Sums of squares for a spin-½ chain with XIZ, XZ and X terms

Each site n ∈ ℤ has a spin ½, with Pauli matrices Xₙ, Yₙ, Zₙ, and

H = Σₙ [−XₙZₙ₊₂ − 0.5 (XₙZₙ₊₁ + Xₙ)].

Bound the ground-state energy per site, e, by writing H as a constant plus squares.

Bounds are rounded outwards (lower ones down, upper ones up), but values after ≈ are rounded to the nearest. Gaps come from the printed numbers, unless stated otherwise.

Term by term, e ≥ −2. Anticommuting terms do better, with a term shared among its translates where that helps: (−0.5X₁Z₂ − 0.5X₂)² = 0.5 and (−0.5X₁Z₃ − 0.5X₃Z₅)² = 0.5, so e ≥ −√0.5 − √0.5 ≥ −1.415.

A square A†A has a nonnegative mean, and a Pauli string's lies in [−1, 1]. Write ≃ for equality once summed over translates.
A = 12 − 5X₃ − 3Z₃ − Z₂Z₃ − 4X₃Z₄ − 4X₁Z₃ − 3X₃Z₅ has A†A = 220 + 24X₁ + 6Z₂ − 120X₃ − 72Z₃ + 40Z₄ + 30Z₅ + 8X₁Z₂ − 24Z₂Z₃ − 96X₃Z₄ + 24Z₄Z₅ − 96X₁Z₃ − 72X₃Z₅ ≃ 220 − 96X₁ + 4Z₁ − 88X₁Z₂ − 168X₁Z₃.
The summand of H is then ≃ (1/192) A†A − 55/48 − (1/48) Z₁ − (1/24) X₁Z₂ − (1/8) X₁Z₃, so e ≥ −55/48 − 1/48 − 1/24 − 1/8 = −4/3 ≈ −1.3333.

A better choice:
B = 10 − 4X₃ − 2Z₃ + iY₄ − X₂Z₃ − 2X₃Z₄ − 4X₁Z₃ − 3X₃Z₅ has B†B = 151 + 16X₁ + 4X₂ − 80X₃ − 40Z₃ + 16Z₄ + 24Z₅ + 8X₁X₂ − 20X₂Z₃ − 4X₃X₄ − 40X₃Z₄ + 12Z₄Z₅ − 80X₁Z₃ − 60X₃Z₅ ≃ 151 − 60X₁ + 4X₁X₂ − 60X₁Z₂ + 12Z₁Z₂ − 140X₁Z₃.
C = 2X₁ + 2Z₁ + 2iY₂ − 3Z₂ has C†C = 21 − 12X₂ − 12X₁Z₂ − 12Z₁Z₂ ≃ 21 − 12X₁ − 12X₁Z₂ − 12Z₁Z₂.
The summand of H is then ≃ (1/140) B†B + (1/168) C†C − 337/280 − (1/35) X₁X₂ − (1/70) Z₁Z₂, so e ≥ −337/280 − 1/35 − 1/70 = −349/280 ≈ −1.2464.

Matrix-product states of bond dimension χ give e ≤ −1.150 (χ = 2), −1.17277 (χ = 4) and −1.17284 (χ = 8 to 32). From its unrounded means, the best has ⟨B†B⟩ = 5.4 and ⟨C†C⟩ = 2.08. With their weights these contribute 0.0386 + 0.0124 = 0.0510 to its excess of about 0.0736 over −349/280, and the leftover strings the rest. The best product state found has −1.12218, which puts the correlation energy at about 0.05066. Gaps to −1.17284 below are fractions of that.

A semidefinite program finds the best squares built from all strings, of limited length, in a window of sites, with leftover terms of H bounded by their size:

most factors | most sites spanned | window | strings | e ≥ | gap | time
1 | 1 | 4 | 13 | −1.445 | 537% | 0.01 s
1 | 1 | 12 | 37 | −1.439 | 525% | 0.03 s
2 | 2 | 4 | 40 | −1.263 | 178% | 0.03 s
2 | 2 | 10 | 112 | −1.217 | 87% | 0.3 s
2 | 3 | 6 | 100 | −1.17971 | 14% | 0.2 s
3 | 3 | 4 | 112 | −1.263 | 178% | 0.1 s
3 | 3 | 6 | 208 | −1.1794 | 13% | 2 s
2 | 3 | 10 | 184 | −1.17364 | 1.6% | 2 s

So −1.17364 ≤ e ≤ −1.17284. The lower bound comes from the row (2, 3, 10), by a separate certificate that is not printed. The row (2, 3, 6) falls from −1.17971 to −1.1804 when the squares may not use Zₙ anywhere, −1.1802 without Yₙ, −1.1801 without Xₙ, −1.1800 without XₙYₙ₊₂, −1.1800 without XₙZₙ₊₂, −1.1799 without YₙZₙ₊₂ and −1.1799 without ZₙZₙ₊₂. Dropping the identity alone widens its unrounded gap by under 2%. Other strings, which it uses no more than these, were not tested.

uncertified mean | best row's optimum | trial state
XₙZₙ₊₂ | 0.563 | 0.560
XₙZₙ₊₁ | 0.482 | 0.482
Xₙ | 0.740 | 0.744
XₙXₙ₊₁ | 0.532 | 0.534
ZₙZₙ₊₁ | 0.350 | 0.350